Handy–Bessis bounds for a linear rotor in the potential −25 cos²θ, with M = 0

A linear rigid rotor at an angle θ to a field has H = J² + V, with V = −25 cos²θ, in units of its rotational constant. Its angular momentum about the field is M = 0, and J is not truncated. Bound the lowest level of this sector, E₀.

Bounds, including derived ones, are rounded outwards (lower ones down, upper ones up). Widths and widening factors come from the printed numbers, and keep two significant digits.

Let z = cos θ, with a prime for d/dz. The lowest state has no node, so μₜ = ∫zᵗψ dz are the moments of a positive measure. For a test function h, (H − E)h = R with
  R = (z² − 1)h″ + 2zh′ + (−25z² − E)h.
At E = E₀, ∫Rψ dz = 0. Taking h = zᵗ for even t gives
  −25μₜ₊₂ + [t(t + 1) − E]μₜ − t(t − 1)μₜ₋₂ = 0
With μ₀ = 1, in terms of E alone,
  μ₂ = −0.04E
  μ₄ = (−50 − 6E + E²)/625
  μ₆ = (−1000 + 230E + 26E² − E³)/15625
  μ₈ = (−4500 + 15160E + 112E² − 68E³ + E⁴)/390625
  μ₁₀ = (1076000 + 774020E − 43496E² − 3608E³ + 140E⁴ − E⁵)/9765625

Their Hankel matrix must be positive, also when weighted by 1 − z². For instance,
  μ₄ − μ₂² = (−50 − 6E)/625 ≥ 0
  μ₂μ₆ − μ₄² = (−2500 + 400E − 166E² − 14E³)/390625 ≥ 0
Where that fails, some h has R > 0, which the integral above forbids at E₀. At E = −18,
  h = z⁴ + 0.1
  h′ = 4z³
  h″ = 12z²
  R = −25z⁶ + 38z⁴ − 14.5z² + 1.8
R is positive for −1 < z < 1, with minimum 0.16 at z ≈ ±0.505. As h > 0 too, the local energy E + R/h exceeds E, and E₀ > −18 (Barta).
At E = −16.1,
  h = z⁸ + z⁶ + 2.3z⁴ + 1.34z² + 0.173
  h′ = 8z⁷ + 6z⁵ + 9.2z³ + 2.68z
  h″ = 56z⁶ + 30z⁴ + 27.6z² + 2.68
  R = −25z¹⁰ + 63.1z⁸ − 55.4z⁶ + 19.53z⁴ − 2.311z² + 0.1053
R is positive for −1 < z < 1, with minimum 0.0017 at z ≈ ±0.821. Also h > 0, so E₀ > −16.1.
At E = −14,
  h = −z⁴ + 0.04
  h′ = −4z³
  h″ = −12z²
  R = 25z⁶ − 34z⁴ + 11z² + 0.56
R is positive for −1 < z < 1, with minimum 0.17 at z ≈ ±0.834. Here h changes sign at z ≈ ±0.447. Kept only where h < 0, so that hR < 0, the test function is a trial state of energy below E, so E₀ < −14.
At E = −16.06,
  h = −z⁸ − z⁶ − 2.4z⁴ − 1.35z² − 0.165
  h′ = −8z⁷ − 6z⁵ − 9.6z³ − 2.7z
  h″ = −56z⁶ − 30z⁴ − 28.8z² − 2.7
  R = 25z¹⁰ − 63.06z⁸ + 57.94z⁶ − 22.794z⁴ + 3.144z² + 0.0501
R is positive for −1 < z < 1, with minimum 0.0042 at z ≈ ±0.679. Here h < 0, so the local energy E + R/h is below E, and E₀ < −16.06.
The table has the best bounds found as more moments are used, each with an exactly checked h. Diagonalization guides the search for E. The interval's width is relative to the first excitation energy in this sector, E₁ − E₀ ≈ 0.0286.

moments up to | largest parity block | E₀ | width | seconds
z² | 1 | [−25.035, 0.050] | 880 | 0.03
z⁴ | 2 | [−21.377, −8.290] | 460 | 0.04
z⁶ | 2 | [−17.386, −14.637] | 96 | 0.04
z⁸ | 3 | [−16.280, −15.923] | 12 | 0.04
z¹⁰ | 3 | [−16.094, −16.066] | 0.98 | 0.05
z¹² | 4 | [−16.0799, −16.0783] | 0.056 | 0.05
z¹⁴ | 4 | [−16.079073, −16.079015] | 0.0020 | 0.06
z¹⁶ | 5 | [−16.0790437, −16.0790419] | 6.3×10⁻⁵ | 0.07

With moments up to z⁸: leaving out the matrix weighted by 1 − z² widens the interval to [−65.470, −15.922], by a factor of 140.

E₀ is concave in the coefficient of z² in V, with slope ⟨z²⟩. The same method gives E₀ ≥ −16.8772909 at −26 and E₀ ≥ −15.2852986 at −24. The chords to E₀ ≤ −16.0790419 at −25 put ⟨z²⟩ in [0.7937, 0.7983], and diagonalization gives 0.7960.

Let E* be the lowest level for M = 1. With test functions (1 − z²)^(1/2) h,
  R = (z² − 1)h″ + 4zh′ + (−25z² + 2 − E)h
  −25μₜ₊₂ + [(t + 1)(t + 2) − E]μₜ − t(t − 1)μₜ₋₂ = 0
  μ₂ = 0.08 − 0.04E
  μ₄ = (−26 − 14E + E²)/625
  μ₆ = (−1380 − 94E + 44E² − E³)/15625
At E = −7.8,
  h = z⁶ + 0.7z⁴ + 0.88z² + 0.19
  h′ = 6z⁵ + 2.8z³ + 1.76z
  h″ = 30z⁴ + 8.4z² + 1.76
  R = −25z⁸ + 46.3z⁶ − 25.54z⁴ + 4.274z² + 0.102
R is positive for −1 < z < 1, with minimum 0.044 at z ≈ ±0.653. Also h > 0, so E* > −7.8.
At E = −7.3,
  h = −z⁶ − z⁴ − z² − 0.2
  h′ = −6z⁵ − 4z³ − 2z
  h″ = −30z⁴ − 12z² − 2
  R = 25z⁸ − 38.3z⁶ + 17.7z⁴ − 2.3z² + 0.14
R is positive for −1 < z < 1, with minimum 0.050 at z ≈ ±0.297. Here h < 0, so the local energy E + R/h is below E, and E* < −7.3.
Moments up to z¹⁶ put E* in [−7.4933889, −7.49338786], and E* − E₀ in [8.58565300, 8.58565584].